Bounds on the magnetization curve of the spin-3/2 Heisenberg antiferromagnet on the bilayer triangular lattice, J = (1, 1)

Spins 3/2 sit on the infinite bilayer triangular lattice. Its 2D cell has two sites (A1, A2), and A1(1,0) is A1 shifted by (1,0) cells. Each cell's seven bonds form two symmetry classes:
class 1, J₁ = 1: A1–A1(1,0), A1–A1(0,1), A1–A1(1,−1), A2–A2(1,0), A2–A2(0,1), A2–A2(1,−1) (in a layer, making separate nets)
class 2, J₂ = 1: A1–A2 (rungs, making dimers)
H = Σ J Sᵢ·Sⱼ − h Σ Sᶻᵢ counts each bond once, with ħ = 1. Bound the ground-state energy per site e at every h ≥ 0, and the field h* at which all spins become polarized.

Decimal bounds and ranges are rounded outwards (lower ends down, upper ends up). Gaps come from the rounded bounds.

Let c₁, c₂ be the mean of ⟨S·S⟩ over each class, and m that of ⟨Sᶻ⟩. Then e = 3c₁ + (1/2)c₂ − hm. A piece with total spin T has Tᶻ ≤ T, so any rising line under its levels, plotted against T, is an operator inequality in Tᶻ. Averaged over the piece's symmetry copies, it holds for these means in any state. S₁, S₂, … are a piece's spins as listed, and a sum of spins shares its letter with its quantum number.

The bond A1–A1(1,0) has levels −15/4, −11/4, −3/4, 9/4 at T = 0, 1, 2, 3, so c₁ ≥ max[−15/4, 2m − 15/4, 4m − 19/4, 6m − 27/4].
The bond A1–A2 likewise gives c₂ ≥ max[−15/4, 2m − 15/4, 4m − 19/4, 6m − 27/4].
(a) On the triangle {A1, A1(1,0), A1(0,1)}, T = S₁+S₂+S₃ gives S₁·S₂ + S₁·S₃ + S₂·S₃ = (1/2)T(T+1) − 45/8. Its lowest level for each T is −21/4, −15/4, −5/4, 9/4, 27/4 at T = 1/2, 3/2, 5/2, 7/2, 9/2, and Tᶻ averages to 3m. So
  3c₁ ≥ max[−21/4, (9/2)m − 6, (15/2)m − 15/2, (21/2)m − 10, (27/2)m − 27/2].

Minimizing e under these, with c₁ ≤ 9/4, c₂ ≤ 9/4 and |m| ≤ 3/2, gives a broken line:
h | optimal c₁, c₂ | optimal m | e ≥
0 to 1 | −7/4, −15/4 | 0 | −57/8
1 to 11/2 | −7/4, −41/12 | 1/6 | −167/24 − (1/6)h
11/2 to 19/2 | −5/4, −11/4 | 1/2 | −41/8 − (1/2)h
19/2 to 25/2 | −5/12, −17/12 | 5/6 | −47/24 − (5/6)h
25/2 to 27/2 | 1/6, −3/4 | 1 | 1/8 − h
27/2 to 33/2 | 3/4, 1/4 | 7/6 | 19/8 − (7/6)h
above 33/2 | 9/4, 9/4 | 3/2 | 63/8 − (3/2)h
As e is concave in h, and its slope is at least −3/2, only the corners need proof, each by a positive combination of the inequalities. For example:
  h = 0: e = (1/2)c₂ + 3c₁ ≥ −15/8 − 21/4 = −57/8
  h = 19/2: e = (1/2)(c₂ − 4m) + (3/2)(2c₁ − 5m) ≥ −19/8 − 15/2 = −79/8
  h = 33/2: e = (1/2)(c₂ − 6m) + (3/2)(2c₁ − 9m) ≥ −27/8 − 27/2 = −135/8

Trial states give upper bounds. In the cone state the spins have azimuth 0° at A1, 180° at A2, advancing by 120° and 240° per cell along the axes, and one polar angle θ. So e ≤ −(9/2) sin²θ + (63/8) cos²θ − (3/2)h cos θ, which is least at cos θ = (2/33)h, up to 1.
State 1 has all spins up: c₁ = 9/4, c₂ = 9/4 and m = 3/2, so e ≤ 63/8 − (3/2)h.

The pieces are added one at a time below. Gaps are relative to 4.500, the size of the trial energy at h = 0. The last column is what the inequalities allow once e is at most the trial energy, before that is rounded.
h | e ≥ from bonds | with (a) | e ≤ | gap | m over its saturated value
0 | −13.125 | −7.125 | −4.500 (cone) | 58% | ≤ 0.38
2.5 | −13.125 | −7.375 | −4.784 (cone) | 58% | ≤ 0.49
5 | −13.125 | −7.792 | −5.636 (cone) | 48% | ≤ 0.60
7.5 | −13.375 | −8.875 | −7.056 (cone) | 40% | ≤ 0.71
10 | −14.625 | −10.292 | −9.045 (cone) | 28% | 0.17 to 0.81
12.5 | −15.875 | −12.375 | −11.602 (cone) | 17% | 0.38 to 0.88
15 | −17.625 | −15.125 | −14.727 (cone) | 8.8% | 0.62 to 0.96

Above h = 33/2 the lower bound equals the polarized state's energy, so h* ≤ 33/2 = 16.5. The cone is lower than that state up to h = 33/2. So h* = 33/2 exactly.